Anticommuting sets for an Ising model with Dzyaloshinskii–Moriya terms on a pentagon

Each site has a spin ½ with Pauli matrices X, Y, Z, and a string is a product of these. Enclose the lowest eigenvalue E₀ of
  (a) H = Z₁Z₂ + Z₁Z₅ + Z₂Z₃ + Z₃Z₄ + Z₄Z₅ + X₁Z₂ − Z₁X₂ + X₁Z₅ − Z₁X₅ + X₂Z₃ − Z₂X₃ + X₃Z₄ − Z₃X₄ + X₄Z₅ − Z₄X₅
  (b) H = 2Z₁Z₂ + 2Z₁Z₅ + 2Z₂Z₃ + 2Z₃Z₄ + 2Z₄Z₅ + X₁Z₂ − Z₁X₂ + X₁Z₅ − Z₁X₅ + X₂Z₃ − Z₂X₃ + X₃Z₄ − Z₃X₄ + X₄Z₅ − Z₄X₅

Bounds are rounded outwards (lower ones down, upper ones up). Percentages come from the rounded numbers as printed.

(a) Giving each term its own lowest eigenvalue, E₀ ≥ −15. These terms anticommute:
  Z₁Z₂ with X₁Z₂, Z₁X₂, X₁Z₅, X₂Z₃
  Z₁Z₅ with X₁Z₂, X₁Z₅, Z₁X₅, Z₄X₅
  Z₂Z₃ with Z₁X₂, X₂Z₃, Z₂X₃, X₃Z₄
  Z₃Z₄ with Z₂X₃, X₃Z₄, Z₃X₄, X₄Z₅
  Z₄Z₅ with Z₁X₅, Z₃X₄, X₄Z₅, Z₄X₅
  X₁Z₂ with Z₁X₅, X₂Z₃
  Z₁X₂ with X₁Z₅, Z₂X₃
  X₁Z₅ with Z₄X₅
  Z₁X₅ with X₄Z₅
  X₂Z₃ with X₃Z₄
  Z₂X₃ with Z₃X₄
  X₃Z₄ with X₄Z₅
  Z₃X₄ with Z₄X₅
A sum Σ aP of mutually anticommuting strings squares to Σ a², so it is at least −√(Σ a²). Splitting the terms into such groups,
  X₁Z₂ + Z₁Z₂ ≥ −√(1 + 1) = −√2
  −Z₂X₃ − Z₃X₄ + Z₃Z₄ ≥ −√(1 + 1 + 1) = −√3
  X₂Z₃ + Z₂Z₃ + X₃Z₄ ≥ −√(1 + 1 + 1) = −√3
  −Z₁X₅ + X₄Z₅ + Z₄Z₅ ≥ −√(1 + 1 + 1) = −√3
  −Z₄X₅ + X₁Z₅ + Z₁Z₅ ≥ −√(1 + 1 + 1) = −√3
  −Z₁X₂ ≥ −1
and E₀ ≥ −1 − √2 − 4√3 ≥ −9.3425.

Putting a = ⟨P⟩ gives Σ⟨P⟩² ≤ 1 on any such set. These inequalities can be added with weights, even where the sets overlap. The weighted sets
  1 × {Z₁Z₂, X₁Z₂, X₂Z₃}
  1 × {Z₂Z₃, Z₁X₂, Z₂X₃}
  1 × {Z₂Z₃, X₂Z₃, X₃Z₄}
  1 × {Z₃Z₄, Z₂X₃, Z₃X₄}
  1 × {Z₁Z₂, Z₁X₂, X₁Z₅}
  1 × {Z₁Z₅, X₁Z₂, Z₁X₅}
  1 × {Z₁Z₅, X₁Z₅, Z₄X₅}
  1 × {Z₃Z₄, X₃Z₄, X₄Z₅}
  1 × {Z₄Z₅, Z₃X₄, Z₄X₅}
  1 × {Z₄Z₅, Z₁X₅, X₄Z₅}
add up to 2⟨Z₁Z₂⟩² + 2⟨Z₁Z₅⟩² + 2⟨Z₂Z₃⟩² + 2⟨Z₃Z₄⟩² + 2⟨Z₄Z₅⟩² + 2⟨X₁Z₂⟩² + 2⟨Z₁X₂⟩² + 2⟨X₁Z₅⟩² + 2⟨Z₁X₅⟩² + 2⟨X₂Z₃⟩² + 2⟨Z₂X₃⟩² + 2⟨X₃Z₄⟩² + 2⟨Z₃X₄⟩² + 2⟨X₄Z₅⟩² + 2⟨Z₄X₅⟩² ≤ 10. By Cauchy–Schwarz, with each squared coupling divided by its coefficient in that sum,
  ⟨H⟩² ≤ 10·(1/2 + 1/2 + 1/2 + 1/2 + 1/2 + 1/2 + 1/2 + 1/2 + 1/2 + 1/2 + 1/2 + 1/2 + 1/2 + 1/2 + 1/2) = 75,
so E₀ ≥ −5√3 ≥ −8.6603.

For an upper bound, take these blocks side by side (unnormalized, with Z = 1 on ↑):
  |↑↑⟩ − 3|↓↑⟩ + |↓↓⟩ on sites 1 and 5, with ⟨X₁⟩ = ⟨X₅⟩ = ⟨X₁Z₅⟩ = −6/11, ⟨Z₁⟩ = −9/11, ⟨Z₅⟩ = 9/11, ⟨Z₁X₅⟩ = 6/11, ⟨Z₁Z₅⟩ = −7/11
  2|↑↑↓⟩ − |↑↓↑⟩ + 2|↑↓↓⟩ − |↓↑↓⟩ on sites 2, 3 and 4, with ⟨X₂⟩ = ⟨X₄⟩ = ⟨X₂Z₃⟩ = −2/5, ⟨Z₂⟩ = ⟨Z₂X₃⟩ = 4/5, ⟨Z₄⟩ = ⟨X₃Z₄⟩ = −4/5, ⟨Z₂Z₃⟩ = ⟨Z₃Z₄⟩ = −1/5, ⟨Z₃X₄⟩ = 2/5
A term's mean is the product of its parts' means in the blocks. This gives ⟨H⟩ = (−9/11)·(4/5) − 7/11 − 1/5 − 1/5 + (−4/5)·(9/11) + (−6/11)·(4/5) − (−9/11)·(−2/5) − 6/11 − 6/11 − 2/5 − 4/5 − 4/5 − 2/5 + (−2/5)·(9/11) − (−4/5)·(−6/11) = −81/11 ≤ −7.3636.

Hence −8.6603 ≤ E₀ ≤ −7.3636, a gap of 18% of the trial energy's depth below the spectrum's mean (at 0). Numerically (uncertified) E₀ ≈ −7.5889, so the lower bound has 83% of the slack.

(b) Term by term, E₀ ≥ −20. Grouping the terms,
  X₁Z₂ + 2Z₁Z₂ ≥ −√(1 + 4) = −√5
  −Z₂X₃ − Z₃X₄ + 2Z₃Z₄ ≥ −√(1 + 1 + 4) = −√6
  X₂Z₃ + 2Z₂Z₃ + X₃Z₄ ≥ −√(1 + 4 + 1) = −√6
  −Z₁X₅ + X₄Z₅ + 2Z₄Z₅ ≥ −√(1 + 1 + 4) = −√6
  −Z₄X₅ + X₁Z₅ + 2Z₁Z₅ ≥ −√(1 + 1 + 4) = −√6
  −Z₁X₂ ≥ −1
and E₀ ≥ −1 − √5 − 4√6 ≥ −13.0341.

The weighted sets
  1 × {Z₁Z₂, X₁Z₂, X₂Z₃}
  1 × {Z₂Z₃, Z₁X₂, Z₂X₃}
  1 × {Z₂Z₃, X₂Z₃, X₃Z₄}
  1 × {Z₃Z₄, Z₂X₃, Z₃X₄}
  1 × {Z₁Z₂, Z₁X₂, X₁Z₅}
  1 × {Z₁Z₅, X₁Z₂, Z₁X₅}
  1 × {Z₁Z₅, X₁Z₅, Z₄X₅}
  1 × {Z₃Z₄, X₃Z₄, X₄Z₅}
  1 × {Z₄Z₅, Z₃X₄, Z₄X₅}
  1 × {Z₄Z₅, Z₁X₅, X₄Z₅}
add up to 2⟨Z₁Z₂⟩² + 2⟨Z₁Z₅⟩² + 2⟨Z₂Z₃⟩² + 2⟨Z₃Z₄⟩² + 2⟨Z₄Z₅⟩² + 2⟨X₁Z₂⟩² + 2⟨Z₁X₂⟩² + 2⟨X₁Z₅⟩² + 2⟨Z₁X₅⟩² + 2⟨X₂Z₃⟩² + 2⟨Z₂X₃⟩² + 2⟨X₃Z₄⟩² + 2⟨Z₃X₄⟩² + 2⟨X₄Z₅⟩² + 2⟨Z₄X₅⟩² ≤ 10. By Cauchy–Schwarz,
  ⟨H⟩² ≤ 10·(4/2 + 4/2 + 4/2 + 4/2 + 4/2 + 1/2 + 1/2 + 1/2 + 1/2 + 1/2 + 1/2 + 1/2 + 1/2 + 1/2 + 1/2) = 150,
so E₀ ≥ −5√6 ≥ −12.2475.

For an upper bound, take these blocks side by side:
  |↑↑⟩ − 5|↓↑⟩ + |↓↓⟩ on sites 1 and 5, with ⟨X₁⟩ = ⟨X₅⟩ = ⟨X₁Z₅⟩ = −10/27, ⟨Z₁⟩ = −25/27, ⟨Z₅⟩ = 25/27, ⟨Z₁X₅⟩ = 10/27, ⟨Z₁Z₅⟩ = −23/27
  2|↑↑↓⟩ − |↑↓↑⟩ + 2|↑↓↓⟩ − |↓↑↓⟩ on sites 2, 3 and 4, with ⟨X₂⟩ = ⟨X₄⟩ = ⟨X₂Z₃⟩ = −2/5, ⟨Z₂⟩ = ⟨Z₂X₃⟩ = 4/5, ⟨Z₄⟩ = ⟨X₃Z₄⟩ = −4/5, ⟨Z₂Z₃⟩ = ⟨Z₃Z₄⟩ = −1/5, ⟨Z₃X₄⟩ = 2/5
This gives ⟨H⟩ = 2·(−25/27)·(4/5) + 2·(−23/27) + 2·(−1/5) + 2·(−1/5) + 2·(−4/5)·(25/27) + (−10/27)·(4/5) − (−25/27)·(−2/5) − 10/27 − 10/27 − 2/5 − 4/5 − 4/5 − 2/5 + (−2/5)·(25/27) − (−4/5)·(−10/27) = −1342/135 ≤ −9.9407.

Hence −12.2475 ≤ E₀ ≤ −9.9407, a gap of 23% of the trial energy's depth below the spectrum's mean (at 0). Numerically E₀ ≈ −10.0294, so the lower bound has 96% of the slack.